Diffusion coefficient of a generalized exclusion process with up to 3 particles a site

Each site of an infinite chain holds 0 to 3 particles. Strings of adjacent sites change at these rates:
10 ⇌ 01: 1 both ways
11 ⇌ 02: 2 both ways
12 ⇌ 03: 1 forward, 2 back
20 ⇌ 11: 2 both ways
21 ⇌ 12: 3 both ways
22 ⇌ 13: 3/2 forward, 3 back
30 ⇌ 21: 2 forward, 1 back
31 ⇌ 22: 3 forward, 3/2 back
32 ⇌ 23: 3 both ways
In equilibrium the sites are independent, and 0, 1, 2, 3 have probabilities 16/29, 8/29, 4/29, 1/29. Particles are conserved, so there is no gap: if nothing else is conserved, hydrodynamics predicts that a wave of small wave number k relaxes at the rate Dk². Bound the Green–Kubo coefficient D.

Bounds are rounded outwards (lower ones down, upper ones up). Percentages come from the printed bounds, and the one after “at least” is rounded down.

The density is 19/29, and the particle number's variance per site is χ = 596/841. By the Varadhan–Spohn formula, Dχ is the infimum of ΣPc(d + δG)². The sum is over the forward moves, of probability P, rate c and particle displacement d, and δG is the change in any weighted count G of local patterns. G = 0 gives Dχ ≤ (128/841) + (64/841)(2) + (32/841) + (64/841)(2) + (32/841)(3) + (16/841)(3/2) + (16/841)(2) + (8/841)(3) + (4/841)(3) = 604/841, so D ≤ 151/149.

Upper bounds. Let N count a pattern, with * for any site. Scaling one count optimally removes b²/A, where b = ΣPc·d·δG and A = ΣPc·δG². For G = N(23) − N(32), the flux Pc, in units of 1/707281, splits by (d, δG) as (1, −1): 16000, (1, 0): 468124, (1, 1): 16832, (1, 2): 7008. The distinct gains from a pattern of up to 2 sites that contains no 0, alone or less its mirror image:
G | b | A | D ≤
N(12) | 576/24389 | 0.2471 | 1.011
N(13) | 192/24389 | 0.07264 | 1.013
N(23) | 256/24389 | 0.03332 | 1.009
N(12) − N(21) | 0.04723 | 0.4800 | 1.007
N(13) − N(31) | 384/24389 | 0.1119 | 1.011
N(23) − N(32) | 512/24389 | 0.08605 | 1.007
Together, N(23) − N(32), N(13) − N(31) and N(12) − N(21) have A = [[0.08605,−0.04316,0.04425], [−0.04316,0.1119,−0.04932], [0.04425,−0.04932,0.4800]] and b = (512/24389, 384/24389, 0.04723). The weights −A⁻¹b = (−0.354, −0.321, −0.0987) remove b·A⁻¹b, and give D ≤ 0.9893.

Lower bounds. Take other reversible rates a, of either sign, on the same moves, such that forward minus backward rates in a window equal h(window less its last site) − h(window less its first). Then ΣPa·δG = 0 for every G, and Cauchy–Schwarz gives Dχ ≥ (ΣPad)²/Σ(Pa²/c).
With each rule padded to 2 sites, take a = 4 for 10→01, 9 for 11→02, 6 for 12→03, 9 for 20→11, 11 for 21→12, 4 for 22→13, 12 for 30→21, 8 for 31→22, 3 for 32→23. Then h = 4[1] + 9[2] + 12[3], where brackets test a pattern. So Dχ ≥ (2540/841)²/(11180/841), and D ≥ 0.9682.

Optimizing over all patterns, or all such rates, within a window:
sites | independent choices of a | D ≥ | D ≤ | seconds
2 | 3 | 0.9682 | 0.9893 | <0.01
3 | 3 | 0.9682 | 0.98860 | 0.07
4 | 24 | 0.98774 | 0.98853 | 1
5 | 78 | 0.98794 | – | 1

So 0.98794 ≤ D ≤ 0.98853, a width of 0.060% of the upper bound. The uncorrelated estimate G = 0 is too high by at least 2.5%. With the same rates at other densities (a on 4 sites, G on 3):
density | bound from G = 0 | D ≥ | D ≤
723/12349 | 0.9990 | 0.9983 | 0.9984
9/47 | 0.9954 | 0.9909 | 0.9911
177/103 | 1.256 | 1.187 | 1.194
2907/1141 | 1.949 | 1.911 | 1.916